# Second-order perturbation theory made rigorous with dressed annihilators: one O–H σ bond and two lone pairs of the molecule O=C(O)CCl

The molecule C₂H₃ClO₂ (SMILES O=C(O)CCl, with its heavy atoms numbered from the left). Bond lengths in Å: O3–H6 0.97. We keep 6 electrons in 4 localized RHF/6-31G orbitals, and freeze the other 42. Filled in the mean field: 1 = σ(O3–H6), 2 = sp(O3), 3 = p(O3). Empty: 4 = σ*(O3–H6).

H = Σ h_pq E_pq + ½ Σ (pq|rs) (E_pq E_rs − δ_qr E_ps), where E_pq = a†_p↑ a_q↑ + a†_p↓ a_q↓. It is defined by these rounded integrals, in units of 10 millihartree, with h_pq = h_qp and (pq|rs) = (qp|rs) = (rs|pq). Any others are zero.
h11 = −425, h22 = −413, h33 = −381, h44 = −278, h12 = −29, h14 = −70, h24 = −3
(11|11) = 85, (11|22) = 60, (11|33) = 63, (11|44) = 71, (22|22) = 89, (22|33) = 69, (22|44) = 52, (33|33) = 72, (33|44) = 53, (44|44) = 67
(12|12) = 4, (13|13) = 6, (14|14) = 18, (23|23) = 8, (24|24) = 4, (34|34) = 2
(11|12) = 3, (11|14) = 10, (11|24) = 4, (22|12) = 3, (22|14) = 17, (22|24) = −2, (33|12) = 2, (33|14) = 16, (44|12) = 1, (44|14) = 1, (44|24) = 4
(12|14) = 2, (12|24) = 3, (13|23) = 4, (13|34) = 3, (14|24) = −1, (23|34) = 1

Proved bounds are rounded outwards, and the gaps between them come from the printed numbers. Means, estimates and other approximate numbers below are rounded one at a time, so a list of them can miss its exact total in the last digit, and one that shows as zero may just be small.

The aim is to bound the lowest energy E of 6 electrons from below. The plan, which follows Hastings, is to square operators that annihilate the ground state to first order in the repulsion. Write E12 for E_pq with p = 1 and q = 2, n1 = E11, T12 = E12 + E21, a1 = a_1↑ and |A|² = A†A.

## Normal order about the mean field

The mean-field determinant Φ = |2220⟩ has the energy −1460, which is worked out below. Let i and j run over its filled orbitals and a and b over its empty ones, and count holes and excited electrons by x1 = 2 − n1, x2 = 2 − n2, x3 = 2 − n3 and x4 = n4. Then
H = −1460 + F + V + V† + W,
where V = ½ Σ (ia|jb) E_ai E_bj excites two electrons:
V = 9 E41² − E41E42 + 2 E42² + E43²
W is the rest of the repulsion, written with operators X_pq (p ≤ q) that give zero on Φ: the de-excitations E_ia, the T_ij and T_ab, and δn_p, which is n_p less its value in Φ. It is Σ (pq|rs) X_pq† X_rs, with a factor ½ on each term in which neither X is a de-excitation. That leaves a one-electron operator F. It is the Fock operator, measured from Φ,
104 x1 + 78 x2 + 59 x3 + 50 x4 − 23 T12
less the self-repulsion that W gives to a single hole or excited electron, which is ½ Σ_k (ik|kj) or ½ Σ_c (ac|cb), summed over the orbitals on its own side:
F = 56.5 x1 + 27.5 x2 + 16 x3 + 16.5 x4 − 18 T12

## A trial state

H is small enough to diagonalize numerically, so we use the ground state and its energy to choose a short trial state, allowing up to seven configurations and 26 determinants in all. For an upper bound, mix these configurations, where |↑↓22⟩ means a†_1↑ a†_2↓ a†_3↑ a†_3↓ a†_4↑ a†_4↓ acting on the vacuum, and so on:
φ1 = |2220⟩
φ2 = |0222⟩
φ3 = |↑↓22⟩ − |↓↑22⟩
φ4 = |2022⟩
The determinant |2220⟩ has the energy −2·425 − 2·413 − 2·381 + 85 + 89 + 72 + 4·60 + 4·63 + 4·69 − 2·4 − 2·6 − 2·8 = −1460. By the Slater–Condon rules, the lower triangle of ⟨φi|H + 1460|φj⟩ is
φ1: 0
φ2: 18, 212
φ3: 2, −46, 378
φ4: 4, 4, −46, 212
Take ψ = 100 φ1 − 9 φ2 − 2 φ3 − 2 φ4. Then ⟨ψ|H + 1460|ψ⟩ = −17148 and ⟨ψ|ψ⟩ = 10093, so E ≤ −1460 − 17148/10093 ≤ −1461.69.

For comparison, second-order perturbation theory lowers the energy by Σ (ia|jb)(2 (ia|jb) − (ib|ja))/(ε_a + ε_b − ε_i − ε_j). With the diagonal of the Fock matrix as ε, and one term for each set of orbitals, that is 324/308 + 2/282 + 16/256 + 4/218 ≈ 1.14. It is an estimate, and not a bound in either direction.

## Dropping the rest of the repulsion

W gives zero on Φ, so dropping it costs nothing at first order. But it has to be nonnegative, and the factor ½, or the rounding of the integrals, can spoil that. Here T13² has the coefficient 3, |E34|² has 2 and each of their cross terms 3, whose square is more than the product. Add a little of some |X|², and pay for that out of F, using |E_ia|² ≤ x_i + x_a, δn_p² ≤ 2 x_p, and T_pq² ≤ 2 x_p + 2 x_q for two filled or two empty orbitals. Where W has some to spare, it can give to F instead, because an integer q has q² ≥ ±q. We tune these amounts numerically for the best bound, together with the weights of the squares in the next section.

Since the δn add up to zero, δn4 can be eliminated, and an exact Cholesky factorization of the coefficients then shows that
W + 3 δn4² + 0.5 T12² + 0.4 T13² + 2.3|E24|² + |E34|² − 1.5 δn1² − 3.4 δn2² − 4.2 δn3² ≥ 0.
The terms after W are at most 0.3 x1 − 0.1 x2 − 2.4 x3 + 9.3 x4, which comes out of F.

## Dressing the annihilators

To first order the ground state is (1 − ½ Σ t_iajb E_ai E_bj) Φ, for some amplitudes t. To that order it is annihilated by a_a + θ_a and by a_i† + θ_i, where
θ_a = Σ t_iajb a_i E_bj (summed over i, j, b) and θ_i = −Σ t_iajb a_a† E_bj (summed over a, j, b).
Square each of these with a weight w_p, and add its partner w_p |θ_p†|², and the same for spin down. The squares contain w_p x_p, which comes out of F. Their cross terms add up to exactly V + V† if
t_iajb = (ia|jb)/(w_i + w_a + w_j + w_b).
What remains is the anticommutator w_p (θ†θ + θθ†), in which the partner has cancelled the terms with six fermion operators. To bound it, expand θ = Σ c_m m, where each m is a different product of three operators that create holes or excited electrons. Each m†m + mm† is at most 1. If m and m′ have no factor in common, m† anticommutes with m′. If they share one or two factors, their cross terms are at most ½ |c c′| or |c c′| times the number of holes and excited electrons in the spin orbitals that they don't share.

The constants add up to the second-order formula with w_a in place of ε_a and −w_i in place of ε_i, so the weights should be as large as F allows. Its coefficients of x, after paying for W, are (56.2, 27.6, 18.4, 7.2). There are as many holes as excited electrons, so a chemical potential can move any amount from one side to the other. Only the sums w_i + w_a matter, and the tightest limit is about w3 + w4 ≤ 25.6. It can be worth exceeding a limit, but then the leftover one-electron operator goes negative, and that is paid for below. To avoid that, some must also be kept back for the cross terms, and a term b T_pq between two filled or two empty orbitals needs the amounts kept back from them to have a product of about b² or more. We alternate between tuning and adjusting what is kept back for the cross terms, and stop after three adjustments. Tuning the weights numerically, together with the changes to W, gives
w1 = 41, w2 = 6.3, w3 = 19, w4 = 6.3
The second-order formula then gives 324/94.6 + 2/59.9 + 16/25.2 + 4/50.6 ≈ 4.17.
With Σ for the sum over the two spins, and rounding up,
θ1 = −(18/94.6) a4†E41 + (1/59.9) a4†E42
41 Σ (θ1†θ1 + θ1θ1†) ≤ 3 + 0.14 x1 + 0.14 x2
θ2 = (1/59.9) a4†E41 − (4/25.2) a4†E42
6.3 Σ (θ2†θ2 + θ2θ2†) ≤ 0.33 + 0.02 x1 + 0.02 x2
θ3 = −(2/50.6) a4†E43
19 Σ (θ3†θ3 + θ3θ3†) ≤ 0.06
θ4 = (18/94.6) a1E41 − (1/59.9) a1E42 − (1/59.9) a2E41 + (4/25.2) a2E42 + (2/50.6) a3E43
6.3 Σ (θ4†θ4 + θ4θ4†) ≤ 0.81 + 0.32 x1 + 0.31 x2 + 0.1 x3

Subtracting all this leaves the one-electron operator
14.72 x1 + 20.83 x2 − 0.7 x3 + 0.9 x4 − 18 T12
It is zero in Φ. Filling the lowest eigenvectors of its matrix, with their eigenvalues bounded in exact arithmetic, shows that it is never below 0. Hence
E ≥ −1460 − 3 − 0.33 − 0.06 − 0.81 = −1464.2

The lower bound is at most 2.51 below the upper bound. Evaluating each nonnegative part in ψ shows where that slack lies.

| part | slack |
| --- | --- |
| the squares of the dressed operators | 1.50 |
| their partners | 0.03 |
| the bounds on the anticommutators | 0.04 |
| the dropped W, and the bounds on the terms added to it | 0.78 |
| the leftover one-electron operator | 0.14 |
| rounding of the total and of the rows above | 0.02 |

We also tried keeping parts of |E14|² and |E24|² back from W and dressing them too, but that raised the bound by only about 0.02, so we stay with the simpler proof. For such a try we roughly estimate each de-excitation's gain, and take up to four, in the order of their orbitals, from those whose estimates are over 8% of the largest.

## Result

So −1464.20 ≤ E ≤ −1461.69 is proved for this Hamiltonian. The window is 2.51 wide (about 25 millihartree), against the 1.69 by which the upper bound lies below the mean-field determinant. Diagonalizing in floating point gives E ≈ −1461.73, which isn't part of the proof.

# The same method for one C–H σ bond and one C–N σ bond of the molecule C=CONC

The molecule C₃H₇NO (SMILES C=CONC, with its heavy atoms numbered from the left). Bond lengths in Å: N–C5 1.45; C5–H10 1.10. We keep 4 electrons in 4 localized RHF/6-31G orbitals, and freeze the other 36. Filled in the mean field: 1 = σ(N–C5), 2 = σ(C5–H10). Empty: 3 = σ*(N–C5), 4 = σ*(C5–H10).

H = Σ h_pq E_pq + ½ Σ (pq|rs) (E_pq E_rs − δ_qr E_ps), where E_pq = a†_p↑ a_q↑ + a†_p↓ a_q↓. It is defined by these rounded integrals, in units of 10 millihartree, with h_pq = h_qp and (pq|rs) = (qp|rs) = (rs|pq). Any others are zero.
h11 = −239, h22 = −214, h33 = −142, h44 = −127, h12 = −13, h13 = 10, h14 = −4, h23 = 6, h24 = −17, h34 = 4
(11|11) = 75, (11|22) = 39, (11|33) = 67, (11|44) = 40, (22|22) = 69, (22|33) = 43, (22|44) = 63, (33|33) = 65, (33|44) = 44, (44|44) = 63
(12|12) = 1, (13|13) = 17, (14|14) = 1, (23|23) = 2, (24|24) = 16, (34|34) = 2
(11|12) = 2, (11|13) = 6, (11|23) = −3, (11|24) = 9, (11|34) = −1, (22|12) = 1, (22|13) = −9, (22|14) = 2, (22|34) = −1, (33|12) = 1, (33|13) = 2, (33|23) = −2, (33|24) = 11, (44|12) = 1, (44|13) = −9, (44|14) = 2, (44|24) = −1
(12|13) = −1, (12|14) = 1, (12|23) = −2, (12|24) = 1, (12|34) = −1, (13|14) = −1, (13|24) = −4, (13|34) = −1, (14|23) = −1, (14|24) = −1, (14|34) = −2, (23|24) = −1, (23|34) = 2, (24|34) = 1

The aim is to bound the lowest energy E of 4 electrons from below.

## Normal order about the mean field

The mean-field determinant Φ = |2200⟩ has the energy −608, which is worked out below. Let i and j run over its filled orbitals and a and b over its empty ones, and count holes and excited electrons by x1 = 2 − n1, x2 = 2 − n2, x3 = n3 and x4 = n4. Then
H = −608 + F + V + V† + W,
where V = ½ Σ (ia|jb) E_ai E_bj excites two electrons:
V = 8.5 E31² − E31E41 − 4 E31E42 + 0.5 E41² − E41E32 − E41E42 + E32² − E32E42 + 8 E42²
W is the rest of the repulsion, written with operators X_pq (p ≤ q) that give zero on Φ: the de-excitations E_ia, the T_ij and T_ab, and δn_p, which is n_p less its value in Φ. That leaves a one-electron operator F. It is the Fock operator, measured from Φ,
87 x1 + 68 x2 + 59 x3 + 62 x4 − 10 T12 − T14 + T23 + 2 T34
less the self-repulsion that W gives to a single hole or excited electron, which is ½ Σ_k (ik|kj) or ½ Σ_c (ac|cb), summed over the orbitals on its own side:
F = 49 x1 + 33 x2 + 25.5 x3 + 29.5 x4 − 8.5 T12 − T14 + T23 + 2 T34

## A trial state

H is small enough to diagonalize numerically, so we use the ground state and its energy to choose a short trial state, allowing up to seven configurations and 26 determinants in all. For an upper bound, mix these configurations, where |↑↓02⟩ means a†_1↑ a†_2↓ a†_4↑ a†_4↓ acting on the vacuum, and so on:
φ1 = |2200⟩
φ2 = |2002⟩
φ3 = |0220⟩
φ4 = |↑↑↓↓⟩ + |↑↓↑↓⟩ − 2|↑↓↓↑⟩ − 2|↓↑↑↓⟩ + |↓↑↓↑⟩ + |↓↓↑↑⟩
φ5 = |↑↓02⟩ − |↓↑02⟩
φ6 = |0022⟩
φ7 = |2020⟩
The determinant |2200⟩ has the energy −2·239 − 2·214 + 75 + 69 + 4·39 − 2·1 = −608. By the Slater–Condon rules, the lower triangle of ⟨φi|H + 608|φj⟩ is
φ1: 0
φ2: 16, 172
φ3: 17, 0, 198
φ4: 24, 18, 18, 2364
φ5: 2, −16, 0, 18, 386
φ6: 0, 17, 16, 24, 0, 370
φ7: 2, 2, 1, −6, 0, 1, 220
Take ψ = 100 φ1 − 9 φ2 − 8 φ3 − φ4 − φ5 + φ6 − φ7. Then ⟨ψ|H + 608|ψ⟩ = −31868 and ⟨ψ|ψ⟩ = 10161, so E ≤ −608 − 31868/10161 ≤ −611.13.

For comparison, second-order perturbation theory lowers the energy by Σ (ia|jb)(2 (ia|jb) − (ib|ja))/(ε_a + ε_b − ε_i − ε_j). With the diagonal of the Fock matrix as ε, and one term for each set of orbitals, that is 289/292 + 2/295 + 52/276 + 1/298 + 2/279 + 4/254 + 2/257 + 256/260 ≈ 2.20.

## Dropping the rest of the repulsion

W gives zero on Φ, so dropping it costs nothing at first order. But it has to be nonnegative, and the factor ½, or the rounding of the integrals, can spoil that. Here |E14|² has the coefficient 1, T34² has 1 and each of their cross terms −2, whose square is more than the product. Add a little of some |X|², and pay for that out of F, using |E_ia|² ≤ x_i + x_a, δn_p² ≤ 2 x_p, and T_pq² ≤ 2 x_p + 2 x_q for two filled or two empty orbitals. Where W has some to spare, it can give to F instead, because an integer q has q² ≥ ±q.

Since the δn add up to zero, δn4 can be eliminated, and an exact Cholesky factorization of the coefficients then shows that
W + 1.6 δn3² + 0.9 δn4² + 1.3 T12² + 2.2|E14|² + 2.9|E23|² + 1.6 T34² − 3 δn1² − 3 δn2² ≥ 0.
The terms after W are at most 1.8 x1 + 2.5 x2 + 9.3 x3 + 7.2 x4, which comes out of F.

## Dressing the annihilators

The constants add up to the second-order formula with w_a in place of ε_a and −w_i in place of ε_i, so the weights should be as large as F allows. Its coefficients of x, after paying for W, are (47.2, 30.5, 16.2, 22.3). Only the sums w_i + w_a matter, and the tightest limit is about w2 + w3 ≤ 46.7. It can be worth exceeding a limit, but then the leftover one-electron operator goes negative, and that is paid for below. Tuning the weights numerically, together with the changes to W, gives
w1 = 31, w2 = 17, w3 = 17, w4 = 24
The second-order formula then gives 289/96 + 2/103 + 52/89 + 1/110 + 2/96 + 4/68 + 2/75 + 256/82 ≈ 6.85.
With Σ for the sum over the two spins, and rounding up,
θ1 = −(17/96) a3†E31 + (1/103) a3†E41 + (4/89) a3†E42 + (1/103) a4†E31 − (1/110) a4†E41 + (1/89) a4†E32 + (1/96) a4†E42
31 Σ (θ1†θ1 + θ1θ1†) ≤ 2.18 + 0.3 x1 + 0.37 x2 + 0.49 x3 + 0.53 x4
θ2 = (1/89) a3†E41 − (2/68) a3†E32 + (1/75) a3†E42 + (4/89) a4†E31 + (1/96) a4†E41 + (1/75) a4†E32 − (16/82) a4†E42
17 Σ (θ2†θ2 + θ2θ2†) ≤ 1.46 + 0.27 x1 + 0.23 x2 + 0.44 x3 + 0.42 x4
θ3 = (17/96) a1E31 − (1/103) a1E41 − (4/89) a1E42 − (1/89) a2E41 + (2/68) a2E32 − (1/75) a2E42
17 Σ (θ3†θ3 + θ3θ3†) ≤ 1.22 + 0.3 x1 + 0.32 x2 + 0.2 x3 + 0.24 x4
θ4 = −(1/103) a1E31 + (1/110) a1E41 − (1/89) a1E32 − (1/96) a1E42 − (4/89) a2E31 − (1/96) a2E41 − (1/75) a2E32 + (16/82) a2E42
24 Σ (θ4†θ4 + θ4θ4†) ≤ 2.02 + 0.48 x1 + 0.45 x2 + 0.38 x3 + 0.32 x4

Subtracting all this leaves the one-electron operator
14.85 x1 + 12.13 x2 − 2.31 x3 − 3.21 x4 − 8.5 T12 − T14 + T23 + 2 T34
It is zero in Φ. Filling the lowest eigenvectors of its matrix, with their eigenvalues bounded in exact arithmetic, shows that it is never below −0.58. Hence
E ≥ −608 − 2.18 − 1.46 − 1.22 − 2.02 − 0.58 = −615.46

The lower bound is at most 4.33 below the upper bound.

| part | slack |
| --- | --- |
| the squares of the dressed operators | 2.08 |
| their partners | 0.05 |
| the bounds on the anticommutators | 0.12 |
| the dropped W, and the bounds on the terms added to it | 1.18 |
| the leftover one-electron operator | 0.89 |
| rounding of the total and of the rows above | 0.01 |

We also tried keeping parts of |E13|² and |E24|² back from W and dressing them too, but tuning showed that little or nothing is worth keeping, so we stay with the simpler proof.

## Result

So −615.46 ≤ E ≤ −611.13 is proved for this Hamiltonian. The window is 4.33 wide (about 43 millihartree), against the 3.13 by which the upper bound lies below the mean-field determinant. Diagonalizing in floating point gives E ≈ −611.22, which isn't part of the proof.

# The same method for two C–H σ bonds and one lone pair of the molecule OCN1CC1

The molecule C₃H₇NO (SMILES OCN1CC1, with its heavy atoms numbered from the left). Bond lengths in Å: C5–H11 1.09; C5–H12 1.08. We keep 6 electrons in 5 delocalized RHF/6-31G orbitals, named by their main parts, and freeze the other 34. Filled in the mean field: 1 = σ(C5–H11) + σ(C5–H12), 2 = σ(C5–H11) − σ(C5–H12) − sp(N), 3 = σ(C5–H11) − σ(C5–H12) + sp(N). Empty: 4 = σ*(C5–H11) + σ*(C5–H12), 5 = σ*(C5–H11) − σ*(C5–H12).

H = Σ h_pq E_pq + ½ Σ (pq|rs) (E_pq E_rs − δ_qr E_ps), where E_pq = a†_p↑ a_q↑ + a†_p↓ a_q↓. It is defined by these rounded integrals, in units of 10 millihartree, with h_pq = h_qp and (pq|rs) = (qp|rs) = (rs|pq). Any others are zero.
h11 = −282, h22 = −256, h33 = −229, h44 = −181, h55 = −178, h12 = 2, h13 = 2, h14 = −28, h15 = 1, h23 = −9, h24 = −1, h25 = −21, h34 = −1, h35 = −10, h45 = 1
(11|11) = 60, (11|22) = 47, (11|33) = 31, (11|44) = 56, (11|55) = 52, (22|22) = 45, (22|33) = 39, (22|44) = 44, (22|55) = 47, (33|33) = 56, (33|44) = 30, (33|55) = 33, (44|44) = 55, (44|55) = 51, (55|55) = 56
(12|12) = 11, (13|13) = 4, (14|14) = 12, (15|15) = 5, (23|23) = 13, (24|24) = 5, (25|25) = 9, (34|34) = 2, (35|35) = 3, (45|45) = 11
(11|14) = 9, (11|15) = −1, (11|23) = 12, (11|25) = 4, (22|13) = −1, (22|14) = 4, (22|23) = 4, (22|25) = 5, (22|35) = 2, (33|12) = −1, (33|13) = −1, (33|14) = 2, (33|23) = −13, (33|25) = 2, (33|34) = 1, (33|35) = 5, (44|12) = 1, (44|13) = 1, (44|14) = 6, (44|15) = −1, (44|23) = 11, (44|24) = −1, (44|25) = 2, (44|34) = −1, (44|35) = −1, (44|45) = 1, (55|12) = −1, (55|13) = −1, (55|14) = 5, (55|23) = 10, (55|24) = 1, (55|25) = 6, (55|35) = 1, (55|45) = −1
(12|13) = 6, (12|15) = −3, (12|24) = −4, (12|25) = 1, (12|34) = −3, (12|45) = 10, (13|15) = −2, (13|24) = −3, (13|34) = −2, (13|45) = 6, (14|25) = 7, (14|35) = 4, (15|24) = 5, (15|34) = 3, (15|45) = −4, (23|25) = 1, (23|35) = −3, (24|34) = 3, (24|45) = −6, (25|35) = 5, (25|45) = 1, (34|45) = −4

The aim is to bound the lowest energy E of 6 electrons from below.

## Normal order about the mean field

The mean-field determinant Φ = |22200⟩ has the energy −961, which is worked out below. Let i and j run over its filled orbitals and a and b over its empty ones, and count holes and excited electrons by x1 = 2 − n1, x2 = 2 − n2, x3 = 2 − n3, x4 = n4 and x5 = n5. Then
H = −961 + F + V + V† + W,
where V = ½ Σ (ia|jb) E_ai E_bj excites two electrons:
V = 6 E41² + 7 E41E52 + 4 E41E53 + 2.5 E51² + 5 E51E42 + 3 E51E43 + 2.5 E42² + 3 E42E43 + 4.5 E52² + 5 E52E53 + E43² + 1.5 E53²
W is the rest of the repulsion, written with operators X_pq (p ≤ q) that give zero on Φ: the de-excitations E_ia, the T_ij and T_ab, and δn_p, which is n_p less its value in Φ. That leaves a one-electron operator F. It is the Fock operator, measured from Φ,
81 x1 + 63 x2 + 50 x3 + 60 x4 + 69 x5 − T13 − T14 − T15 − T24 + 2 T25 + T45
less the self-repulsion that W gives to a single hole or excited electron, which is ½ Σ_k (ik|kj) or ½ Σ_c (ac|cb), summed over the orbitals on its own side:
F = 43.5 x1 + 28.5 x2 + 13.5 x3 + 27 x4 + 35.5 x5 − 1.5 T13 − T14 − T15 − 1.5 T23 − T24 + 2 T25 + T45

## A trial state

H is small enough to diagonalize numerically, so we use the ground state and its energy to choose a short trial state, allowing up to seven configurations and 26 determinants in all. For an upper bound, mix these configurations, where |2↑↓02⟩ means a†_1↑ a†_1↓ a†_2↑ a†_3↓ a†_5↑ a†_5↓ acting on the vacuum, and so on:
φ1 = |22200⟩
φ2 = |02220⟩
φ3 = |↑↓2↑↓⟩ − |↑↓2↓↑⟩ − |↓↑2↑↓⟩ + |↓↑2↓↑⟩
φ4 = |20202⟩
φ5 = |2↑↓02⟩ − |2↓↑02⟩
φ6 = |↑2↓↑↓⟩ − |↑2↓↓↑⟩ − |↓2↑↑↓⟩ + |↓2↑↓↑⟩
φ7 = |20220⟩
The determinant |22200⟩ has the energy −2·282 − 2·256 − 2·229 + 60 + 45 + 56 + 4·47 + 4·31 + 4·39 − 2·11 − 2·4 − 2·13 = −961. By the Slater–Condon rules, the lower triangle of ⟨φi|H + 961|φj⟩ is
φ1: 0
φ2: 12, 197
φ3: −24, 26, 838
φ4: 9, 0, 26, 195
φ5: −10, 0, −16, 22, 422
φ6: −14, 16, 4, 0, −26, 788
φ7: 5, 11, 30, 11, 0, 0, 180
Take ψ = 200 φ1 − 13 φ2 + 7 φ3 − 10 φ4 + 6 φ5 + 4 φ6 − 5 φ7. Then ⟨ψ|H + 961|ψ⟩ = −110459 and ⟨ψ|ψ⟩ = 40626, so E ≤ −961 − 110459/40626 ≤ −963.71.

For comparison, second-order perturbation theory lowers the energy by Σ (ia|jb)(2 (ia|jb) − (ib|ja))/(ε_a + ε_b − ε_i − ε_j). With the diagonal of the Fock matrix as ε, and one term for each set of orbitals, that is 144/282 + 156/273 + 52/260 + 25/300 + 25/246 + 18/233 + 81/264 + 50/251 + 4/220 + 9/238 ≈ 2.11.

## Dropping the rest of the repulsion

W gives zero on Φ, so dropping it costs nothing at first order. But it has to be nonnegative, and the factor ½, or the rounding of the integrals, can spoil that. Here |E24|² has the coefficient 5, T45² has 5.5 and each of their cross terms −6, whose square is more than the product. Add a little of some |X|², and pay for that out of F, using |E_ia|² ≤ x_i + x_a, δn_p² ≤ 2 x_p, and T_pq² ≤ 2 x_p + 2 x_q for two filled or two empty orbitals. Where W has some to spare, it can give to F instead, because an integer q has q² ≥ ±q.

Since the δn add up to zero, δn5 can be eliminated, and an exact Cholesky factorization of the coefficients then shows that
W + 2.4 δn1² + 1.1 δn2² + δn3² + 0.4 δn4² + 0.1 T13² + 0.5|E14|² + 0.7 T23² + 3.7|E24|² + 1.8|E25|² + 3|E34|² + 1.7|E35|² + 1.1 T45² − 0.1 δn5² ≥ 0.
The terms after W are at most 5.5 x1 + 9.1 x2 + 8.3 x3 + 10.2 x4 + 5.6 x5, which comes out of F.

## Dressing the annihilators

The constants add up to the second-order formula with w_a in place of ε_a and −w_i in place of ε_i, so the weights should be as large as F allows. Its coefficients of x, after paying for W, are (38, 19.4, 5.2, 16.8, 29.9). Only the sums w_i + w_a matter, and the tightest limit is about w3 + w4 ≤ 22. It can be worth exceeding a limit, but then the leftover one-electron operator goes negative, and that is paid for below. Tuning the weights numerically, together with the changes to W, gives
w1 = 35, w2 = 12, w3 = 5.1, w4 = 5.1, w5 = 17
The second-order formula then gives 144/80.2 + 156/69.1 + 52/62.2 + 25/104 + 25/34.2 + 18/27.3 + 81/58 + 50/51.1 + 4/20.4 + 9/44.2 ≈ 9.29.
With Σ for the sum over the two spins, and rounding up,
θ1 = −(12/80.2) a4†E41 − (7/69.1) a4†E52 − (4/62.2) a4†E53 − (5/104) a5†E51 − (5/69.1) a5†E42 − (3/62.2) a5†E43
35 Σ (θ1†θ1 + θ1θ1†) ≤ 3.35 + 1.15 x1 + 1.35 x2 + 0.99 x3 + 1.96 x4 + 2.03 x5
θ2 = −(5/69.1) a4†E51 − (5/34.2) a4†E42 − (3/27.3) a4†E43 − (7/69.1) a5†E41 − (9/58) a5†E52 − (5/51.1) a5†E53
12 Σ (θ2†θ2 + θ2θ2†) ≤ 2.01 + 0.68 x1 + 0.75 x2 + 0.63 x3 + 1.15 x4 + 1.14 x5
θ3 = −(3/62.2) a4†E51 − (3/27.3) a4†E42 − (2/20.4) a4†E43 − (4/62.2) a5†E41 − (5/51.1) a5†E52 − (3/44.2) a5†E53
5.1 Σ (θ3†θ3 + θ3θ3†) ≤ 0.44 + 0.14 x1 + 0.16 x2 + 0.15 x3 + 0.24 x4 + 0.24 x5
θ4 = (12/80.2) a1E41 + (7/69.1) a1E52 + (4/62.2) a1E53 + (5/69.1) a2E51 + (5/34.2) a2E42 + (3/27.3) a2E43 + (3/62.2) a3E51 + (3/27.3) a3E42 + (2/20.4) a3E43
5.1 Σ (θ4†θ4 + θ4θ4†) ≤ 1.03 + 0.8 x1 + 0.94 x2 + 0.82 x3 + 0.33 x4 + 0.38 x5
θ5 = (5/104) a1E51 + (5/69.1) a1E42 + (3/62.2) a1E43 + (7/69.1) a2E41 + (9/58) a2E52 + (5/51.1) a2E53 + (4/62.2) a3E41 + (5/51.1) a3E52 + (3/44.2) a3E53
17 Σ (θ5†θ5 + θ5θ5†) ≤ 2.49 + 1.51 x1 + 2.19 x2 + 1.87 x3 + 0.92 x4 + 0.76 x5

Subtracting all this leaves the one-electron operator
−1.28 x1 + 2.01 x2 − 4.36 x3 + 7.1 x4 + 8.35 x5 − 1.5 T13 − T14 − T15 − 1.5 T23 − T24 + 2 T25 + T45
It is zero in Φ. Filling the lowest eigenvectors of its matrix, with their eigenvalues bounded in exact arithmetic, shows that it is never below −1.72. Hence
E ≥ −961 − 3.35 − 2.01 − 0.44 − 1.03 − 2.49 − 1.72 = −972.04

The lower bound is at most 8.33 below the upper bound.

| part | slack |
| --- | --- |
| the squares of the dressed operators | 4.76 |
| their partners | 0.06 |
| the bounds on the anticommutators | 0.34 |
| the dropped W, and the bounds on the terms added to it | 1.19 |
| the leftover one-electron operator | 1.97 |
| rounding of the total and of the rows above | 0.01 |

We also tried keeping parts of |E14|², |E24|² and |E25|² back from W and dressing them too, but tuning showed that little or nothing is worth keeping, so we stay with the simpler proof.

## Result

So −972.04 ≤ E ≤ −963.71 is proved for this Hamiltonian. The window is 8.33 wide (about 83 millihartree), against the 2.71 by which the upper bound lies below the mean-field determinant. Diagonalizing in floating point gives E ≈ −964.21, which isn't part of the proof.